Free energy of the four-state Potts antiferromagnet on the triangular lattice with two types of bond

The infinite triangular lattice has sites A and B in each cell (x,y). With a bare letter meaning cell 0, the bonds of type 1 are the translates of A–A(0,1), A–B, A–B(−1,0), A–B(0,−1) and A–B(−1,−1); those of type 2 are the translates of B–B(0,1). Each site has one of the colours a, b, c, d, and δᵢⱼ is 1 for equal colours and 0 otherwise. The Boltzmann weight has a factor (1/2)^δᵢⱼ for each bond of type 1 and (2/3)^δᵢⱼ for each bond of type 2. Z sums these weights on a box of N sites with free boundaries. Bound p = lim (ln Z)/N, which is −βf per site.

Bounds are rounded outwards (lower ones down, upper ones up). Gaps and percentages come from the printed numbers.

The best product state found is uniform. By Gibbs–Bogoliubov, p is at least any state's entropy plus its mean log weight, here ln 4 + (5/8) ln(1/2) + (1/8) ln(2/3), so p ≥ 0.9023.

Order the sites by y, then x, then letter, and write the weight as a product of one factor W per site, which depends on that site and on a few earlier ones, its shield. Summing over the last site turns its W into a number R(shield), and so on backwards, so each site multiplies Z by between min R and max R. Moving a positive factor from some sites in one W to their translates in another leaves p unchanged, and can make R more even. Each site is numbered 0, and its shield 1, 2, … is the first k of its list, but always includes those before the semicolon, with which it interacts.
A: B(−1,0), B(0,−1), A(0,−1), B(−1,−1); B(1,−1), A(1,−1), B(−2,0)
B: A, B(0,−1); B(1,−1), B(−1,0), A(1,−1), B(2,−1), A(2,−1)
Shield states are listed up to permuting the colours.

With nothing moved, only the sites that interact with site 0 matter.
A: W = (1/2)^(δ₀₁ + δ₀₂ + δ₀₃ + δ₀₄), so R(aaaa) = 1/16 + 3 = 49/16, R(aaab) = R(aaba) = R(abaa) = R(abbb) = 1/8 + 1/2 + 2 = 21/8, R(aabb) = R(abab) = R(abba) = 2×1/4 + 2 = 5/2, R(abcd) = 4×1/2 = 2, and otherwise R = 9/4.
B: W = (1/2)^δ₀₁ · (2/3)^δ₀₂, so R(aa) = 1/3 + 3 = 10/3, R(ab) = 1/2 + 2/3 + 2 = 19/6.
Hence 2 × 19/6 ≤ e^(2p) ≤ 49/16 × 10/3, and 0.922 ≤ p ≤ 1.162.

At k = 2, move factors from 3,4 of A to 0,1 of A; 1,4 of A to 0,2 of B; 2,3 of A to 0,1 of B and 1,2 of B to 0,2 of A.
A: W = (1/2)^(δ₀₁ + δ₀₂ + δ₀₃ + δ₀₄) · (9/8)^(δ₀₁ − δ₃₄) · (20/21)^(δ₁₄ + δ₂₃) · (19/18)^δ₀₂, so R(aaaa) = 2.479, R(aaab) = R(aaba) = 2.522, R(aabb) = 2.264, R(aabc) = 2.297, R(abaa) = 2.259, R(abab) = 0.281 + 0.264 + 2 = 2.545, R(abac) = 2.309, R(abba) = 2.309, R(abbb) = 2.281, R(abbc) = 2.216, R(abca) = 2.199, R(abcb) = 2.326, R(abcc) = 0.500 + 0.469 + 0.222 + 0.889 = 2.080, R(abcd) = 2.090.
B: W = (1/2)^δ₀₁ · (2/3)^δ₀₂ · (21/20)^(δ₀₁ + δ₀₂) · (18/19)^δ₁₂, so R(aa) = 0.3482 + 3×0.9474 ≈ 3.190, R(ab) = 0.525 + 0.700 + 2 = 3.225.
Hence, rounding outwards, 2.080 × 3.190 ≤ e^(2p) ≤ 2.546 × 3.225, and 0.946 ≤ p ≤ 1.053.

At k = 4, move factors from 3,4 of A to 0,1 of A; 1,2 of A to 0,3 of B; 1,4 of A to 0,2 of B; 2,3 of A to 0,1 of B; 2,4 of A to 0,4 of B and 1,2 of B to 0,2 of A.
A: W = (1/2)^(δ₀₁ + δ₀₂ + δ₀₃ + δ₀₄) · (17/16)^(δ₀₁ − δ₃₄) · (22/23)^δ₁₂ · (19/21)^(δ₁₄ + δ₂₄) · (9/10)^δ₂₃ · (29/28)^δ₀₂, so R(aaaa) = 0.046 + 3×0.663 = 2.035, R(aaab) = 2.271, R(aaba) = 2.065, R(aabb) = 2.273, R(aabc) = 2.176, R(abaa) = 2.257, R(abab) = 0.240 + 0.234 + 2×0.905 = 2.284, R(abac) = 2.283, R(abba) = 2.056, R(abbb) = 2.039, R(abbc) = 2.061, R(abca) = 2.066, R(abcb) = 2.072, R(abcc) = 2.164, R(abcd) = 2.049.
B: W = (1/2)^δ₀₁ · (2/3)^δ₀₂ · (23/22)^δ₀₃ · (21/19)^(δ₀₂ + δ₀₄) · (10/9)^δ₀₁ · (28/29)^δ₁₂, so R(aaaa) = 0.4567 + 3×0.9655 ≈ 3.353, R(aaab) = 3.411, R(aaba) = 3.377, R(aabb) = 3.442, R(aabc) = 3.437, R(abaa) = 3.379, R(abab) = 3.395, R(abac) = 3.423, R(abba) = 3.384, R(abbb) = 3.407, R(abbc) = 3.431, R(abca) = 3.396, R(abcb) = 3.415, R(abcc) = 0.5556 + 0.7368 + 1.1555 + 1 ≈ 3.448, R(abcd) = 3.443.
Hence, rounding outwards, 2.035 × 3.353 ≤ e^(2p) ≤ 2.285 × 3.448, and 0.960 ≤ p ≤ 1.033.

Next, arbitrary moved factors are optimized for each side separately, the lower one by a local search. The upper bound is then the Markov entropy decomposition, which replaces the entropy per site by that of a site given its shield. Gaps are relative to Δ = p − 0.9024, the gain over uniformly random states, which is 0.0941 at the midpoint of the best bounds.
k | shield states | p ≥ | p ≤ | gap/Δ | time
2 | 17 | 0.961 | 1.051 | 96% | 0.1 s
3 | 20 | 0.969 | 1.049 | 85% | 0.1 s
4 | 30 | 0.980 | 1.021 | 44% | 0.1 s
5 | 102 | 0.9923 | 0.9990 | 7.1% | 0.1 s
6 | 374 | 0.9950 | 0.9978 | 3.0% | 0.2 s
7 | 1,430 | 0.9955 | 0.9974 | 2.0% | 2 s

Adding B(1,−1) for A and A(1,−1) for B at k = 5 divides the gap by 6.1, while adding B(1,−1) for B at k = 3 removes 11% of it. The Bethe approximation, 1.0090, lies 12% of Δ above the best upper bound. At k = 6, the upper bound is 1.162 with nothing moved, no better with one-site factors, 1.0034 with pairs, 0.9985 with triples and 0.9978 with four-site factors, as with all factors.

The local distribution that attains the k = 7 upper bound has, uncertified, ⟨δᵢⱼ⟩ = 0.156 on type 1 and ⟨δᵢⱼ⟩ = 0.203 on type 2, against 0.250 and 0.250 in the product state. With the weight (2/3)^(δᵢⱼ) changed to w^(δᵢⱼ), the bounds on p are these.
w | product state ≥ | k = 6 ≥ | k = 6 ≤
1/3 | 0.815 | 0.9415 | 0.9443
1/2 | 0.866 | 0.9690 | 0.9718
3/5 | 0.889 | 0.9847 | 0.9876
2/3 | 0.902 | 0.9950 | 0.9978
3/4 | 0.917 | 1.0075 | 1.0103
4/5 | 0.925 | 1.0148 | 1.0177
7/8 | 0.936 | 1.0256 | 1.0286